A wire with six sharp bends

A hard-walled strip of width 1 has mitred corners. Its centre line comes from infinity, turns 120° left at A, runs 1.5, turns 60° right at B, runs 1, turns 75° left at C, runs 4.5, turns 150° right at D, runs 2.5, turns 60° left at E, runs 3, turns 60° left at F, and goes on for ever. Bound the eigenvalues λₙ of −∇² below the continuum's edge π².

Bounds are rounded outwards (lower ones down, upper ones up), and the sector's radius is rounded down. Gaps and binding energies come from the printed numbers.

A 30° sector of radius 3.863 fits into the outer corner at D, out to the inner corner. The first zero of J₆ is below 9.937, so λ₁ ≤ (9.937/3.863)² ≤ 6.618, which is already below the edge.

Let the two leads start 1/4 beyond the first and last inner corners. Cut each lead off. A hard wall at the cut raises the levels. A Robin wall with the coefficient κ = √(t − ε), where t is that lead's threshold, can only lower any level that lies below the energy ε. With ε at the edge, finite elements (Lehmann–Goerisch from below, Ritz from above) bracket the count:

lead kept, in widths | Robin levels ≥ | hard levels ≤ | count | time
0 | 5.818, 7.439, 9.483, 9.572, 10.04 | 5.820, 8.388, 9.722, 9.901 | 3 to 4 | 1.3 s
1/2 | 5.818, 7.733, 9.567, 9.582, 10.03 | 5.820, 7.956, 9.634, 9.845, 10.38 | 4 | 1.4 s
3/2 | 5.818, 7.825, 9.586, 9.640, 10.01 | 5.820, 7.846, 9.604, 9.755, 10.16 | 4 | 1.2 s

Putting ε at each level gives the lower bounds below, and trial tails that decay at the rate κ give the upper ones. Binding is the edge minus the upper bound.

n | κ | lower | upper | binding/edge | gap/binding
1 | 2.012 | 5.81902 | 5.81912 | 41.0% | 0.0025%
2 | 1.424 | 7.8331 | 7.8380 | 20.6% | 0.24%
3 | 0.5245 | 9.59417 | 9.59431 | 2.79% | 0.051%
4 | 0.4277 | 9.68652 | 9.68659 | 1.85% | 0.038%

So exactly four levels lie below the edge. By the same method, a lone bend has its lowest level in [9.7195, 9.7199] at 60°, [9.5159, 9.5166] at 75°, [7.9131, 7.9186] at 120° and [5.8233, 5.8309] at 150°. So by the upper bounds λ₁ binds 1.00 times as strongly as the sharpest bend alone. The table gives the trial probabilities (uncertified).

n | AB | BC | CD | DE | EF | both ends
1 | <0.1% | <0.1% | 49.7% | 49.9% | 0.4% | <0.1%
2 | 48.3% | 4.8% | 0.9% | <0.1% | <0.1% | 46.0%
3 | 5.3% | 32.1% | 52.6% | 1.4% | 0.6% | 8.0%
4 | 0.1% | 0.6% | 2.4% | 7.0% | 50.3% | 39.6%